Choosing N-representability conditions beyond P, Q and G: 8 electrons in 7 orbitals of the molecule C=C=C(C)O with its C3–O–H11 angle at 100°

The molecule C₄H₆O (SMILES C=C=C(C)O, with its heavy atoms numbered from the left), with its C3–O–H11 angle set to 100°. Its heavy atoms lie in the xy plane. Bond lengths in Å: C1–C2 1.30; C3–O 1.38; O–H11 0.96. We keep 8 electrons in 7 localized RHF/6-31G orbitals, and freeze the other 30. Filled in the mean field: 1 = σ(C3–O), 2 = σ(O–H11), 3 = pz(O), 4 = π(C1–C2). Empty: 5 = π*(C1–C2), 6 = σ*(O–H11), 7 = σ*(C3–O).

H = Σ h_pq E_pq + ½ Σ (pq|rs)(E_pq E_rs − δ_qr E_ps), where E_pq = a_p†a_q + b_p†b_q, and a and b annihilate up and down electrons. Our bounds are for this finite model, defined by these rounded integrals, with h_pq = h_qp, (pq|rs) = (qp|rs) = (rs|pq) and all others zero. Repulsion integrals under 10 were replaced by their mean field. All energies are in millihartree.
h11 = −4521, h22 = −4496, h33 = −4064, h44 = −2042, h55 = −1753, h66 = −3099, h77 = −3174, h12 = −343, h14 = −56, h15 = −133, h16 = −27, h17 = 588, h24 = −29, h26 = −637, h27 = 58, h45 = 244, h46 = 67, h47 = −130, h56 = −31, h57 = 113, h67 = −15
(11|11) = 808, (11|22) = 561, (11|33) = 629, (11|44) = 215, (11|55) = 229, (11|66) = 487, (11|77) = 707, (22|22) = 836, (22|33) = 636, (22|44) = 192, (22|55) = 198, (22|66) = 708, (22|77) = 505, (33|33) = 746, (33|44) = 184, (33|55) = 191, (33|66) = 543, (33|77) = 558, (44|44) = 453, (44|55) = 470, (44|66) = 194, (44|77) = 232, (55|55) = 513, (55|66) = 197, (55|77) = 248, (66|66) = 676, (66|77) = 443, (77|77) = 686
(12|12) = 33, (13|13) = 54, (16|16) = 20, (17|17) = 184, (23|23) = 54, (26|26) = 184, (27|27) = 24, (36|36) = 23, (37|37) = 25, (45|45) = 139, (67|67) = 16
(11|12) = 38, (11|15) = 41, (11|17) = −82, (11|26) = 135, (11|27) = −34, (11|45) = −50, (11|46) = −10, (11|47) = 36, (11|67) = 10, (22|12) = 39, (22|15) = 26, (22|16) = 23, (22|17) = −143, (22|26) = 88, (22|27) = −14, (22|45) = −37, (22|46) = −20, (22|47) = 22, (33|12) = 24, (33|15) = 29, (33|17) = −163, (33|26) = 165, (33|45) = −36, (33|46) = −12, (33|47) = 25, (33|67) = 17, (44|15) = −14, (44|17) = 28, (44|46) = 15, (44|47) = −24, (55|15) = −15, (55|17) = 32, (55|45) = −13, (55|46) = 17, (55|47) = −24, (55|57) = 12, (66|12) = 21, (66|15) = 20, (66|16) = 17, (66|17) = −116, (66|26) = 12, (66|45) = −34, (66|46) = −20, (66|47) = 17, (77|12) = 22, (77|14) = 11, (77|15) = 33, (77|17) = −22, (77|26) = 118, (77|27) = −26, (77|45) = −57, (77|47) = 35, (77|67) = 14
(12|16) = 21, (12|17) = −12, (12|26) = 10, (12|27) = −24, (12|67) = −17, (13|23) = 26, (13|36) = 10, (13|37) = −28, (14|17) = 12, (14|45) = −11, (15|26) = 10, (16|27) = −17, (16|67) = −16, (17|26) = −72, (17|45) = −12, (17|57) = 15, (23|36) = 28, (23|37) = −11, (27|67) = 16, (45|57) = −14

How cheaply can we bound the energy E of the lowest singlet to within 0.1? The variational 2-RDM (two-electron reduced density matrix) lower bound, or bootstrap, is a semidefinite program. Its unknowns are the one- and two-body moments (expectation values), and it minimizes ⟨H⟩ under conditions that the true state meets. The moments that it finds, the minimizer, need not be those of any state. They can be taken real, and averaged over spin rotations and the changes of orbitals' signs that leave H unchanged. We start with the sum rules ⟨N⟩ = 8, ⟨E_pq N⟩ = 8⟨E_pq⟩ and ⟨S²⟩ = 0, and with ⟨O†O⟩ ≥ 0 for every O that removes two electrons (the P condition), adds two (Q) or moves one (G). At each step we try further conditions, going on to larger ones, up to a limit, if none gains much. We shortlist them by their results, and from that list keep the cheapest that meets the target, or else the cheapest that gains at least nine tenths as much as the best.

For orbital 1, say, α1 = a1†a1, β1 = b1†b1, α1′ = 1 − α1, n1 = E11, m1 = 2 − n1, and z1 projects on zero occupation. A configuration lists the number of electrons in each orbital. The upper bound comes from a trial state, here the lowest singlet eigenvector, at −18082.227. Its main configurations, with their weights rounded down, are 2222000 94.7%, 2220200 3.3%, 2022020 0.73%, 0222002 0.63%, 1122011 0.22%, 2220101 0.07%. Numbers are computed in floating point unless they are called proved. Proved bounds are rounded outwards. Unproved energies and gains can be off by 1 in their last digit, as we round them so that they add up. Working uses the printed numbers, an expectation value given without working uses the unrounded moments, and a 0 may be a small number rounded.

Step 1. P, Q and G give −18084.242, which leaves a gap of 2.015. We show a few of the moments, rounded, in units of 10⁻⁴. We mostly pick ones that differ a lot from the trial state's, or that a test below depends on.
moment | meaning | trial state | minimizer
m2n6 | holes in σ(O–H11) times electrons in σ*(O–H11) | 340 | 368
m4n5 | holes in π(C1–C2) times electrons in π*(C1–C2) | 1387 | 1394
m4n6 | holes in π(C1–C2) times electrons in σ*(O–H11) | 15 | 346
m4n7 | holes in π(C1–C2) times electrons in σ*(C3–O) | 29 | 88
n5n6 | electrons in π*(C1–C2) times electrons in σ*(O–H11) | 15 | 328
n6n7 | electrons in σ*(O–H11) times electrons in σ*(C3–O) | 27 | 110
E71² | a pair from σ(C3–O) to σ*(C3–O) | −1626 | −1710
Against the trial state, the minimizer changes the terms of H that move no electrons by +3.02. Among the others, it saves most on moving a pair from σ(C3–O) to σ*(C3–O) (−1.53), then a pair from σ(O–H11) to σ*(O–H11) (−1.19).
With K = n5 + n6 + n7 electrons excited, ⟨K(K − 1)⟩/⟨K⟩ would be 1 for double excitations alone. It is 1.05 in the trial state and 1.84 in the minimizer, whose excitations come in larger bunches.

Erdahl's T1 condition is ⟨O†O + OO†⟩ ≥ 0 for any sum O of products of three annihilators. The three-body terms cancel. T2 is like T1, but for products of a creator followed by two annihilators. The negative eigenvalues of the whole T1 matrix, over spin orbitals, add up to −896 in those units, with most weight on products of the orbitals 446 (15%), 255 (11%), 127 (7%) and 126 (6%). Those of T2 add up to −4497, led by 5†46 (11%), 4†25 (9%), 5†45 (3%) and 4†45 (3%).

To find the numbered tests, we scan thousands of simple inequalities at the minimizer, and pick a few that it breaks, favouring short ones with a large estimated gain.

(1) This tests the amplitude for moving two electrons from σ(O–H11) and σ*(O–H11) to σ(C3–O) and σ*(C3–O) with the T2 operators u = a7†a2a6, v = b6†b1a6 and w = b7†a2b6, writing (u,v) for ⟨u†v + vu†⟩.
(u,u) = ⟨α2α6α7′ + α2′α6′α7⟩ = ⟨α6 − α2′α6 + α2′α7 − α6α7⟩ = 102 − 97 + 17 − 23 = −1, which is already impossible
(v,v) = ⟨β1α6β6′ + β1′α6′β6⟩ = ⟨α6 − β1′α6 + β1′β6 − α6β6⟩ = 102 − 26 + 18 − 89 = 5
(w,w) = ⟨α2β6β7′ + α2′β6′β7⟩ = ⟨β6 − α2′β6 + α2′β7 − β6β7⟩ = 102 − 87 + 24 − 23 = 16
(u,v) = ⟨a7†b1†b6a2⟩ = 9
(u,w) = ⟨a6†b7†b6a7⟩ = 8
(v,w) = 0
For O = 3u − 2v − w, (O,O) = 9(−1) + 4(5) + 16 − 12(9) − 6(8) + 4(0) = −129, which is impossible. The trial state gives 62. Mixing in 129/191 ≈ 68% of the trial state would repair it, so alone it can close at most that much of the gap.

(2) X = α5 + α7 − α4′ takes integer values, so X(X − 1) ≥ 0.
⟨½X(X − 1)⟩ = ⟨α4′ − α4′α5 − α4′α7 + α5α7⟩ = 353 − 349 − 22 + 12 = −6, which is impossible. The trial state gives 0.4.

Braces limit O to some orbitals. Three sets in braces give the orbitals for each of O's three factors. Doublet or quartet limits O to that spin. We can ask that a few orbitals have a positive reduced density matrix, with only the electron numbers and spins that the other orbitals can complete. Its higher moments are new unknowns, shared with any other condition on those orbitals.
A condition's cost is its number of Lagrange multipliers: one for an equation or inequality, and r(r + 1)/2 for each spin block with r rows, which makes 3724 for P, Q and G. Its least eigenvalue is that of its matrix at the current minimizer, in the moments' units, with a row for each distinct product of operators. Its gain is the rise in the bound when we add it and solve again. A density matrix has a row for each allowed state. Higher moments are chosen to make the least eigenvalue as large as possible, even where kept conditions share them.
To search for good orbitals for a type of condition, we estimate the gains of many choices, solve with up to three of the most promising, and list the best. Other candidates may just take the orbitals of a numbered test. In all we solve with 16 conditions, and list 8.
condition | cost | least eigenvalue | gain
(2) alone | 1 | – | 0.082
(1) alone | 1 | – | 0.137
T1 on {4,5,7} | 37 | −6.4 | 0.086
T2 on {5,7} | 39 | −6.6 | 0.027
T2 on {6,7}†{6}{1,2} | 46 | −13 | 0.202
density matrix of {4,5,7} | 105 | −0.52 | 0.179
doublet T2 on {6,7}†{1,2}{5,6,7} | 300 | −19 | 0.605
T2 on {6,7}†{1,2}{5,6,7} | 378 | −19 | 0.611
We keep doublet T2 on {6,7}†{1,2}{5,6,7}, and the gap falls to 1.410.

Step 2.
moment | meaning | trial state | minimizer
m1n5 | holes in σ(C3–O) times electrons in π*(C1–C2) | 15 | 76
m1n7 | holes in σ(C3–O) times electrons in σ*(C3–O) | 296 | 315
m4n6 | holes in π(C1–C2) times electrons in σ*(O–H11) | 15 | 332
n5n6 | electrons in π*(C1–C2) times electrons in σ*(O–H11) | 15 | 329
E71² | a pair from σ(C3–O) to σ*(C3–O) | −1626 | −1670
⟨K(K − 1)⟩/⟨K⟩ is 1.72, against 1.05 in the trial state.

The negative eigenvalues of T1 add up to −653, led by 446 (18%), 255 (13%), 157 (7%) and 167 (7%). Those of T2 add up to −3380, led by 5†46 (14%), 4†25 (11%), 5†45 (4%) and 6†55 (3%).

(3) X = α5 + α7 − α1′ takes integer values, so X(X − 1) ≥ 0.
⟨½X(X − 1)⟩ = ⟨α1′ − α1′α5 − α1′α7 + α5α7⟩ = 87 − 20 − 83 + 10 = −6, which is impossible. The trial state gives 3.1.

(4) This tests the amplitude for moving a pair from π(C1–C2) to π*(C1–C2) with the T1 operators u = a4b4a6 and v = a5b5a6.
(u,u) = ⟨α4β4α6 + α4′β4′α6′⟩ = ⟨α6 + α4′β4′ − α4′α6 − β4′α6⟩ = 102 + 351 − 82 − 83 = 288
(v,v) = ⟨α5β5α6 + α5′β5′α6′⟩ = ⟨1 − α5 − β5 − α6 + α5β5 + α5α6 + β5α6⟩ = 10000 − 351 − 351 − 102 + 344 + 82 + 83 = 9705
(u,v) = ⟨a5†b5†b4a4⟩ = −1818
For O = 5u + v, (O,O) = 25(288) + 9705 + 10(−1818) = −1275, which is impossible. The trial state gives 2364.

Three-positivity is ⟨O†O⟩ ≥ 0 for every O with terms of degree one and three, with the three-body moments as new unknowns.
We solve with 29 conditions, and list 12. From a long list like this one we also drop some at random, but never the best of all.
condition | cost | least eigenvalue | gain
T2 on {5,7} | 39 | −2.6 | 0.005
T2 on {4,5}†{6}{4,5,7} | 99 | −58 | 0.020
density matrix of {1,5,7} | 105 | −0.36 | 0.033
density matrix of {4,5,6} | 105 | −7.1 | 0.097
doublet T2 on {4,5,6}†{4,5}{4,5,6} | 300 | −83 | 0.064
T2 on {4,5,6}†{4,5}{4,5,6} | 345 | −83 | 0.064
T2 on {6,7}†{1,2}{5,6,7} | 378 | −0.52 | 0.006
T1 on {1,2,4}{1,2,7}{2,5,6} | 861 | −13 | 0.187
T1 on {1,2,3,6,7} | 875 | −5.0 | 0.195
three-positivity on {4,5,6} | 1094 | −63 | 0.092
density matrices of {1,2,6,7} and {4,5,6,7} | 1804 | −2.7 | 0.795
quartet T2 on {1,2,5,7}†{1,2,4,5,7}{2,4,5,6,7} | 1830 | −12 | 0.556
The last addition has cut the gain of T2 on {6,7}†{1,2}{5,6,7} from 0.611 to 0.006. We keep the density matrices of {1,2,6,7} and {4,5,6,7}, and the gap falls to 0.615.

Step 3. The unit is now 10⁻⁵.
moment | meaning | trial state | minimizer
z3 | pz(O) empty | 36 | 43
m1m4 | holes in σ(C3–O) times holes in π(C1–C2) | 131 | 362
m1n5 | holes in σ(C3–O) times electrons in π*(C1–C2) | 154 | 378
E23E31 | electrons from pz(O) to σ(O–H11) and from σ(C3–O) to pz(O) | 0 | −9
E61E72 | electrons from σ(C3–O) to σ*(O–H11) and from σ(O–H11) to σ*(C3–O) | −1057 | −604

The negative eigenvalues of T1 add up to −1342, led by 157 (17%), 246 (10%), 167 (10%) and 457 (8%). Those of T2 add up to −5305, led by 4†17 (5%), 1†45 (4%), 2†17 (3%) and 5†26 (3%).

(5) This tests the amplitude for moving an electron from σ(C3–O) to σ(O–H11) with the T2 operators u = b3†a1a3 and v = b3†a2a3.
(u,u) = ⟨α1α3β3′ + α1′α3′β3⟩ = ⟨β3′ + α1′α3′ − α1′β3′ − α3′β3′⟩ = 43 + 7 − 8 − 43 = −1, which is already impossible
(v,v) = ⟨α2α3β3′ + α2′α3′β3⟩ = ⟨β3′ + α2′α3′ − α2′β3′ − α3′β3′⟩ = 43 + 3 − 4 − 43 = −1, which is already impossible
(u,v) = ⟨−a2†a1α3′ + a2†a1β3′⟩ = −(−1) + 3 = 4
For O = u − v, (O,O) = −1 + (−1) − 2(4) = −10, which is impossible. The trial state gives 0.

(6) This tests the amplitude for moving an electron from σ(C3–O) to π(C1–C2) with the T1 operators u = a1a5a7, v = a2a4a5 and w = a4a5a7.
(u,u) = ⟨α1α5α7 + α1′α5′α7′⟩ = ⟨α1′ − α1′α5 − α1′α7 + α5α7⟩ = 852 − 96 − 813 + 42 = −15, which is already impossible
(v,v) = ⟨α2α4α5 + α2′α4′α5′⟩ = ⟨α5 + α2′α4′ − α2′α5 − α4′α5⟩ = 3519 + 38 − 40 − 3503 = 14
(w,w) = ⟨α4α5α7 + α4′α5′α7′⟩ = ⟨α4′ − α4′α5 − α4′α7 + α5α7⟩ = 3558 − 3503 − 90 + 42 = 7
(u,v) = ⟨−a1†a7†a4a2⟩ = −15
(u,w) = ⟨−a4†a1 + a4†a1α5 + a4†a1α7⟩ = −171 + 144 + 9 = −18
(v,w) = ⟨−a7†a2α4′ + a7†a2α5⟩ = −20 + 23 = 3
For O = 2u + v + w, (O,O) = 4(−15) + 14 + 7 + 4(−15) + 4(−18) + 2(3) = −165, which is impossible. The trial state gives 144. So alone it can close at most 165/309 ≈ 53% of the gap.

We solve with 14 conditions, and list 8.
condition | cost | least eigenvalue | gain
(6) alone | 1 | – | 0.008
(5) with any coefficients | 3 | −4.7 | 0.002
T1 on {5}{4,7}{1,2,4} | 81 | −37 | 0.016
density matrix of {1,2,3} | 105 | −0.45 | 0.007
T2 on {1,4,7} | 423 | −13 | 0.004
three-positivity on {1,3,6} | 1094 | −8.7 | 0.007
quartet T2 on {1,2,5,7}†{1,2,4,5,7}{2,4,5,6,7} | 1830 | −47 | 0.164
doublet T2 on {1,2,4,5,6,7}†{1,4}{4,5,7} | 2211 | −38 | 0.036
We keep quartet T2 on {1,2,5,7}†{1,2,4,5,7}{2,4,5,6,7}, and the gap falls to 0.451.

Step 4.
moment | meaning | trial state | minimizer
z3 | pz(O) empty | 36 | 41
m1m4 | holes in σ(C3–O) times holes in π(C1–C2) | 131 | 312
m1n5 | holes in σ(C3–O) times electrons in π*(C1–C2) | 154 | 323
E23E31 | electrons from pz(O) to σ(O–H11) and from σ(C3–O) to pz(O) | 0 | −19
E61E72 | electrons from σ(C3–O) to σ*(O–H11) and from σ(O–H11) to σ*(C3–O) | −1057 | −717
Against the trial state, the minimizer changes the terms of H that move no electrons by +1.11. Among the others, it saves most on moving two electrons from σ(C3–O) and σ(O–H11) to σ*(O–H11) and σ*(C3–O) (−0.46), then a pair from σ(C3–O) to σ*(C3–O) (−0.22), then a pair from σ(O–H11) to σ*(O–H11) (−0.17).

The negative eigenvalues of T1 add up to −397, led by 157 (19%), 167 (9%), 246 (7%) and 145 (6%). Those of T2 add up to −2179, led by 4†17 (4%), 1†36 (4%), 6†26 (4%) and 6†17 (4%).

(7) This tests the amplitude for moving an electron from σ(C3–O) to σ(O–H11) with the T2 operators u = b3†b1a3, v = b3†b2a3 and w = b3†a3b6.
(u,u) = ⟨β1α3β3′ + β1′α3′β3⟩ = ⟨β3′ + β1′α3′ − β1′β3′ − α3′β3′⟩ = 42 + 10 − 9 − 41 = 2
(v,v) = ⟨β2α3β3′ + β2′α3′β3⟩ = ⟨β3′ + β2′α3′ − β2′β3′ − α3′β3′⟩ = 42 + 5 − 3 − 41 = 3
(w,w) = ⟨α3β3′β6 + α3′β3β6′⟩ = ⟨α3′ − α3′β3′ − α3′β6 + β3′β6⟩ = 42 − 41 − 28 + 26 = −1, which is already impossible
(u,v) = ⟨−b2†b1α3′ + b2†b1β3′⟩ = −2 + (−4) = −6
(u,w) = ⟨b6†b1α3′ − b6†b1β3′⟩ = −2 − (−3) = 1
(v,w) = ⟨b6†b2α3′ − b6†b2β3′⟩ = 3 − 3 = 0
For O = 2u + 2v − w, (O,O) = 4(2) + 4(3) + (−1) + 8(−6) − 4(1) − 4(0) = −33, which is impossible. The trial state gives 0.

T2′ extends T2 by letting each of its two squares add its own single annihilators, on any of the same orbitals, to O.
We solve with 22 conditions, and list 12.
condition | cost | least eigenvalue | gain
(7) with any coefficients | 6 | −4.2 | 0.005
T2 on {3}†{3}{1,2,6} | 27 | −9.0 | 0.006
T1 on {1,4,5,6,7} | 875 | −17 | 0.018
doublet T2 on {1,2,4,5,6,7}†{1,4}{4,5,7} | 2211 | −16 | 0.005
T2 on {1,2,3,6} | 2380 | −9.6 | 0.006
T1 on {1,2,4,5,6,7} | 2695 | −24 | 0.052
T2 on {1,2,4,5,6,7}†{1,4,5}{1,4,5,7} | 4761 | −26 | 0.021
all of T1 | 6958 | −26 | 0.118
T2 on {1,2,4,6,7}†{4,5,6,7}{1,2,4,5,6} | 14575 | −30 | 0.102
T2 on {1,2,4,5,6,7}†{1,2,4,5,7}{1,2,4,5,6,7} | 26250 | −56 | 0.264
T2 on {1,2,4,5,6,7} | 27531 | −56 | 0.270
T2′ on {1,2,4,5,6,7} | 30201 | −87 | 0.382
We keep T2′ on {1,2,4,5,6,7}, and the gap falls to 0.069.

These four additions cost 34135, and meet the target. Leaving out each addition in turn would lose 0.000, 0.009, 0.000 and 0.382. So quartet T2 on {1,2,5,7}†{1,2,4,5,7}{2,4,5,6,7}, the costliest that the target can spare, could now be dropped, which would save 1830 and leave a gap of 0.069. For comparison, P, Q and G would leave 0.616 with all of T1 at a cost of 6958, or 0.029 with all of T2′ at a cost of 74781.

For the conditions that we kept, the Lagrange multipliers write H as a constant plus terms with nonnegative expectation values (a sum-of-squares certificate, too long to print). Rounding them and the trial state, checking in exact arithmetic and rounding the result outwards proves −18082.296 ≤ E ≤ −18082.226.
Evaluating the certificate in the trial state shows where the remaining gap is, rounded so as to add up: 0.009 in P, 0.001 in Q, 0.019 in G, 0.009 in the density matrices of {1,2,6,7} and {4,5,6,7} and 0.031 in T2′ on {1,2,4,5,6,7}. The other conditions have under 0.001 each.